Stark shift of thionyl chloride at 10 kV/cm

Treat thionyl chloride (SMILES O=S(Cl)Cl) as a rigid rotor with principal axes a, b and c, ignoring nuclear spin. Its calculated dipole (B3LYP/def2-TZVPPD) is 0.34 D along the b axis and 1.34 D along the c axis. With no angular momentum about the field, a state is a function of the field's direction n = (x, y, z) in the frame (a, b, c). In GHz, with its rounded rotational constants, a coupling of 0.5034 per D·kV/cm and L = −i n×∇ on the unit sphere,

H = 5.02 L_x² + 2.68 L_y² + 1.88 L_z² − 1.71y − 6.75z.

Bound its lowest eigenvalue E, and how well 10 kV/cm orients the dipole. All claims are about this model, not about experiment.

Bounds, including derived ones and any figure marked "at least", are rounded outwards (lower ones down, upper ones up), and the field term's minimum is rounded down. Gaps and percentages come from the printed bounds.

The field term alone gives E ≥ −6.96324. To use the kinetic energy, take Barta's bound E ≥ min Hψ/ψ with ψ = exp(k·n). The linear part of this local energy is (6.9k_y − 1.71)y + (7.7k_z − 6.75)z, when k_x = 0, and the rest is −5.02(n×k)_x² − 2.68(n×k)_y² − 1.88(n×k)_z². Cancelling the linear part, with k ≈ (0, 0.248, 0.877), proves E ≥ −4.17. The better choice k = (0, 0.164, 0.6) has

Hψ/ψ ≈ −0.5784y − 2.13z − 1.0154x² − 1.8072y² + 0.9879yz − 0.135z².

Add 1.945(x² + y² + z² − 1), which is zero, and complete the squares:

0.9296x² + 0.1378(y + 3.585z − 2.099)² + 0.03927(z − 0.721)² − 2.5724.

Done in exact fractions, this gives E ≥ −2.573.

From above, k = (0, 0.2, 0.75) has |⟨n⟩| = coth 2|k| − 1/(2|k|) = 0.449716, with |k| = 0.776209, and energy (0.449716/0.776209)(3.45·0.2² + 3.85·0.75² − 1.71·0.2 − 6.75·0.75). Hence E ≤ −1.796.

For a convergent ladder, keep the spherical harmonics up to J, and within the rest replace the field term by its minimum, about −6.96324. That lowers H and leaves only shell J + 1 coupled; higher shells lie above 1.88(J + 2)(J + 3) − 6.96324. At J = 0 the coupled levels solve E = −1.71²/[3(−0.063 − E)] − 6.75²/[3(0.737 − E)], the rest of shell 1 lies at −2.403, and the bound is the least of all these.

J | lower | Ritz (upper) | gap/|E| | time
0 | −3.7 | 0 | 204% | 7 ms
1 | −1.86 | −1.72 | 7.7% | 6 ms
2 | −1.8143 | −1.8127 | 0.088% | 6 ms
3 | −1.8139853 | −1.8139787 | 0.00036% | 8 ms
4 | −1.8139845 | −1.8139844 | 5.5×10⁻⁶% | 8 ms

So the exponentials miss E by 42% from below and 0.99% from above, and the ladder passes them at J = 1 and J = 2. Second-order perturbation theory, −(1.71²/6.9 + 6.75²/7.7)/3 = −2.114, is too low by at least 0.29. Harmonic libration about the field, with quanta 6.054 and 8.361, gives half their sum less 6.96324, or 0.244, too high by at least 2.0. Taken alone, the dipole along b gives [−0.13928, −0.13927] and the dipole along c gives [−1.7080, −1.7079]; their sum is too low by at least 0.033.

E is concave in the field, and its slope against the relative field is −√(1.71² + 6.75²)⟨cos⟩, for the angle between dipole and field. At 9.9 and 10.1 kV/cm it is at least −1.78219 and −1.84598, against at most −1.81398 midway. So (−1.78219 + 1.81398)/0.01 ≤ √(1.71² + 6.75²)⟨cos⟩ ≤ (−1.81398 + 1.84598)/0.01, and for thionyl chloride ⟨cos⟩ lies in [0.4565, 0.4596]. The last Ritz state has ⟨n⟩ = (0, 0.123, 0.441), uncertified, for a dipole along (0, 0.246, 0.969). The next eigenvalue of this H, 4.56 above E without a field, lies in [3.829178, 3.829180] by the last row's matrices, which is 5.64316 to 5.64317 above it.

Gaps and ratios use the printed bounds unless stated. Intermediate decimals and uncertified values are each rounded from full precision. The comparisons with E use the table's best bounds, which are tighter than the worked exponentials'.